Rydberg blockade on a 16-site patch of the honeycomb lattice, at detuning Δ = 1

16 atoms sit on a triangular grid of spacing 1 (dots are empty):
 1   2   .   3   4
   .   5   6   .   7
 8   9   .   .   .
   .  10  11   .  12
13  14   .  15  16
A radius of 1.9 blockades 36 pairs. No such pair may be doubly excited. In units of half the Rabi frequency, H = −Σ σˣᵢ − Δk on the allowed configurations, where k counts excited atoms and Δ = 1. Bound the lowest energy E₀.

Bounds, including those on Hψ/ψ, ⟨k⟩ and the cliques' levels, are rounded outwards (lower ones down, upper ones up). Widths come from the printed bounds.

Keeping the blockade only inside the cliques {1,2,5}, {3,4,6}, {7}, {8,13}, {9,10,11,14}, {12,15,16} enlarges the space, which can only lower the energy. Each clique is then a superatom whose drive grows as √size, with lowest level −(1 + √(1 + 4×4))/2 > −2.562, −(1 + √(1 + 4×3))/2 > −2.303, −(1 + √(1 + 4×2))/2 = −2 and −(1 + √(1 + 4×1))/2 > −1.619, so E₀ ≥ −2.562 − 3×2.303 − 2 − 1.619 = −13.09.

Off-diagonal elements are ≤ 0, so E₀ ≥ min Hψ/ψ for any ψ > 0 (Barta). The N(k) configurations with k excitations leave at most F(k) atoms free to be excited. Take ψ = 0.74ᵏ. Then Hψ/ψ (last column) is lowest for an excited set that leaves the most free:
k | N | such a set | its free atoms | F | −k/0.74 − k − 0.74F ≥
0 | 1 | {} | {1…16} | 16 | −11.84
1 | 16 | {1} | {3,4,6,7,9…16} | 12 | −11.24
2 | 84 | {1,13} | {3,4,6,7,9,11,12,15,16} | 9 | −11.37
3 | 178 | {1,9,13} | {3,4,7,12,15,16} | 6 | −11.5
4 | 144 | {1,3,9,13} | {12,15,16} | 3 | −11.63
5 | 30 | {1,3,9,12,13} | {} | 0 | −11.76
So this ψ gives E₀ ≥ −11.84. From above, ψ = 0.75ᵏ weights the rows by N×0.5625ᵏ ≈ 1, 9, 26.6, 31.7, 14.4, 1.69. The unrounded weights give ⟨k⟩ ≥ 2.646, so E₀ ≤ −(1 + 2/0.75)⟨k⟩ ≤ −9.70.

Now let ψ be any function of k. Barta gives E₀ ≥ −11.52 if every ratio r(k) = ψ(k+1)/ψ(k) has F(k)r(k) ≤ 11.52 − k − k/r(k−1). Rounding each down:
  r(0) = 11.52/16 → 0.72
  r(1) = (11.52 − 1 − 1/0.72)/12 → 0.7609
  r(2) = (11.52 − 2 − 2/0.7609)/9 → 0.7657
  r(3) = (11.52 − 3 − 3/0.7657)/6 → 0.767
  r(4) = (11.52 − 4 − 4/0.767)/3 → 0.7682
and finally 11.52 − 5 − 5/0.7682 ≈ 0.011 ≥ 0. This is a tridiagonal eigenproblem with squared off-diagonals (k+1)F(k) = 16, 24, 27, 24, 15. Rayleigh's upper bound replaces F(k) by its mean (k+1)N(k+1)/N(k), giving 16, 2²×84/16 ≈ 21.0, 3²×178/84 ≈ 19.1, 4²×144/178 ≈ 12.9, 5²×30/144 ≈ 5.21.

Or each excited atom brings its own factor:
atoms | neighbours | factor | true occupation ≈
1, 13 | 1: {2,5,8} | 0.86 | 0.33
4, 16 | 4: {3,6,7} | 0.76 | 0.22
7, 12 | 7: {3,4,12} | 0.76 | 0.20
2, 14 | 2: {1,5,6,9} | 0.71 | 0.23
3, 15 | 3: {4,5,6,7} | 0.76 | 0.18
8 | 8: {1,5,9,10,13} | 0.77 | 0.19
6, 11 | 6: {2,3,4,5,9,11} | 0.71 | 0.11
5, 10 | 5: {1,2,3,6,8,9,10} | 0.65 | 0.03
9 | 9: {2,5,6,8,10,11,14} | 0.56 | 0.14
Of the 453 configurations, none is worse than the first of these three:
  none excited, all free: −2×0.86 − 4×0.71 − 6×0.76 − 2×0.65 − 0.77 − 0.56 ≥ −11.750
  {2,4,8,11,12} excited, none free: −5 − 2/0.71 − 2/0.76 − 1/0.77 ≥ −11.748
  {2,3,8,11,12} excited, none free: −5 − 2/0.71 − 2/0.76 − 1/0.77 ≥ −11.748
So E₀ ≥ −11.750, against −11.84 with one factor.

Barta's and Rayleigh's bounds, each optimized separately, with parameters counted after symmetry and widths relative to the 5.0276 that driving provably gains below −5:
  ψ(k), from the two tridiagonal eigenvalues (5 parameters): [−11.5187, −9.7527], 35%
  a factor per excited atom (9 parameters): [−11.7459, −9.8858], 37%
  × a function of k (13 parameters): [−11.2455, −9.9134], 26%
  × a factor per free atom (22 parameters): [−10.3356, −10.0148], 6.4%
  × pair factors at distance 2 in the blockade graph (41 parameters): [−10.2403, −10.0186], 4.4%
  eigenvector (all 453 configurations): [−10.0277, −10.0276]

Eigenvectors also give E₀ ≥ −9.3289 at Δ = 0.75 and −10.7881 at 1.25. By concavity in Δ, the ground state's ⟨k⟩ lies between 4(10.0276 − 9.3289) = 2.7948 and 4(10.7881 − 10.0276) = 3.042.